Casimir inequalities for a spin-½ Heisenberg strip with three sites and seven squares per cell

Each cell n ∈ ℤ has spins aₙ, bₙ and cₙ of length ½ (ħ = 1), and

H = Σₙ [aₙ·bₙ + bₙ·cₙ₊₁ + aₙ·cₙ + aₙ·aₙ₊₁ + cₙ·cₙ₊₁ + cₙ·aₙ₊₂].

Bound the ground-state energy per cell, e, in exact rationals by adding angular momenta.

Bounds and percentage ranges are rounded outwards (lower ends down, upper ends up), but a fraction's decimal after ≈ is rounded to the nearest. The gap and percentages come from the printed bounds.

Averaged over n, let x = ⟨aₙ·bₙ + bₙ·cₙ₊₁⟩/2, y = ⟨aₙ·cₙ⟩, z = ⟨aₙ·aₙ₊₁ + cₙ·cₙ₊₁⟩/2 and u = ⟨cₙ·aₙ₊₂⟩, so that e = 2x + y + 2z + u. A block here is two groups of spins, with one coupling inside each and one between them. The pairs in a group of total length A add up to [A(A + 1) − Σs(s + 1)]/2, and groups of lengths A ≥ B have a scalar product in [−B(A + 1), AB]. A block's lowest level, averaged over its images under the lattice's symmetries, is a linear inequality on the means, and a linear program combines these.

Single bonds give x ≥ −3/4, y ≥ −3/4, z ≥ −3/4 and u ≥ −3/4, so e ≥ −3/2 − 3/4 − 3/2 − 3/4 = −9/2 = −4.5.

Blocks of three spins:
- b₁·(a₁ + c₂) ≥ −½×(1 + 1), so x ≥ −1/2 (the last optimum had −3/4).
- a₃·(c₁ + b₃) ≥ −½×(1 + 1), so x + u ≥ −1 (was −3/2).
- a₁·(c₁ + a₂) ≥ −½×(1 + 1), so y + z ≥ −1 (was −3/2).
- a₂·(a₁ + a₃) ≥ −½×(1 + 1), so z ≥ −1/2 (was −3/4).
Then e = x + (x + u) + (y + z) + z ≥ −1/2 − 1 − 1 − 1/2 = −3. An optimal point is x = −1/2, y = −1/2, z = −1/2, u = −1/2.

Blocks of four spins:
- a₃·(c₁ + b₃ + c₃) ≥ −½×(3/2 + 1), so x + y + u ≥ −5/4 (was −3/2).
- a₂·(a₁ + b₂ + a₃) ≥ −½×(3/2 + 1), so x + 2z ≥ −5/4 (was −3/2).
Then e = (x + y + u) + (x + 2z) ≥ −5/4 − 5/4 = −5/2 = −2.5. An optimal point is x = −5/12, y = −5/12, z = −5/12, u = −5/12.

Blocks of five spins:
- a₂·(a₁ + b₂ + c₂ + a₃) ≥ −½×(2 + 1), so x + y + 2z ≥ −3/2 (was −5/3).
- a₃·(c₁ + a₂ + b₃ + c₃) ≥ −½×(2 + 1), so x + y + z + u ≥ −3/2 (was −5/3).
- a₃·(c₁ + a₂ + b₃ + a₄) ≥ −½×(2 + 1), so x + 2z + u ≥ −3/2 (was −5/3).
Then e = (2/3)x + (1/3)(x + y + 2z) + (2/3)(x + y + z + u) + (1/3)(x + 2z + u) ≥ −1/3 − 1/2 − 1 − 1/2 = −7/3 ≈ −2.3333. An optimal point is x = −1/2, y = −1/3, z = −1/3, u = −1/3.

Blocks of six spins:
- a₃·(c₁ + a₂ + b₃ + c₃ + a₄) ≥ −½×(5/2 + 1), so x + y + 2z + u ≥ −7/4 (was −11/6).
Then e = x + (x + y + 2z + u) ≥ −1/2 − 7/4 = −9/4 = −2.25. An optimal point is x = −1/2, y = −1/2, z = −1/4, u = −1/4.

All two-group blocks of up to six among nine consecutive spins (ordered a₁, b₁, c₁, a₂, …), with 17 unknowns, stay at −9/4.

From above, take products of blocks in which two groups at full length are coupled to their least total spin. The projection theorem gives the moments, and a bond between blocks has their product. Periods of 1, 2 and 3 cells were searched.
- Single spins, repeated every two cells: point a₁, b₂, c₂ up and b₁, c₁, a₂ down. Then x = −1/4, y = −1/4, z = −1/4 and u = −1/4, so e ≤ −3/2 = −1.5.
- Pairs: nothing lower was found.
- Up to four spins: nothing lower was found.

Numerically, weighted clusters of 13 spins certify e ≥ −2.097 (2 s for the best cluster tried), and a matrix-product state of bond dimension 32 certifies e ≤ −1.996 (1 s). The gap between the rational bounds −9/4 and −3/2 is 0.750, about 38% of |e| ≈ 1.996. By the numerical bounds, the rational lower bound's own error is 20 to 34% of that gap.

The matrix-product state has x = −0.402, y = −0.315, z = −0.299 and u = −0.278 (uncertified). Its excess over −9/4, which includes its own error, is the sum of each inequality's slack times its multiplier:

inequality | slack | multiplier | product
x ≥ −1/2 | 0.098 | 1 | 0.098
x + y + 2z + u ≥ −7/4 | 0.157 | 1 | 0.157

These products, from the rounded means, add up to 0.255.

With coupling J on the u bonds, e = 2x + y + 2z + Ju. Other blocks can then be used too:
- a₃·(c₁ + a₂) ≥ −½×(1 + 1), so z + u ≥ −1.

J | optimal x, y, z, u | e ≥
0 to 1 | −1/2, −1/2, −1/4, −1/4 | −2 − (1/4)J
1 to 2 | −1/2, −1/4, −1/4, −1/2 | −7/4 − (1/2)J
2 to 4 | −1/4, −1/4, −1/4, −3/4 | −5/4 − (3/4)J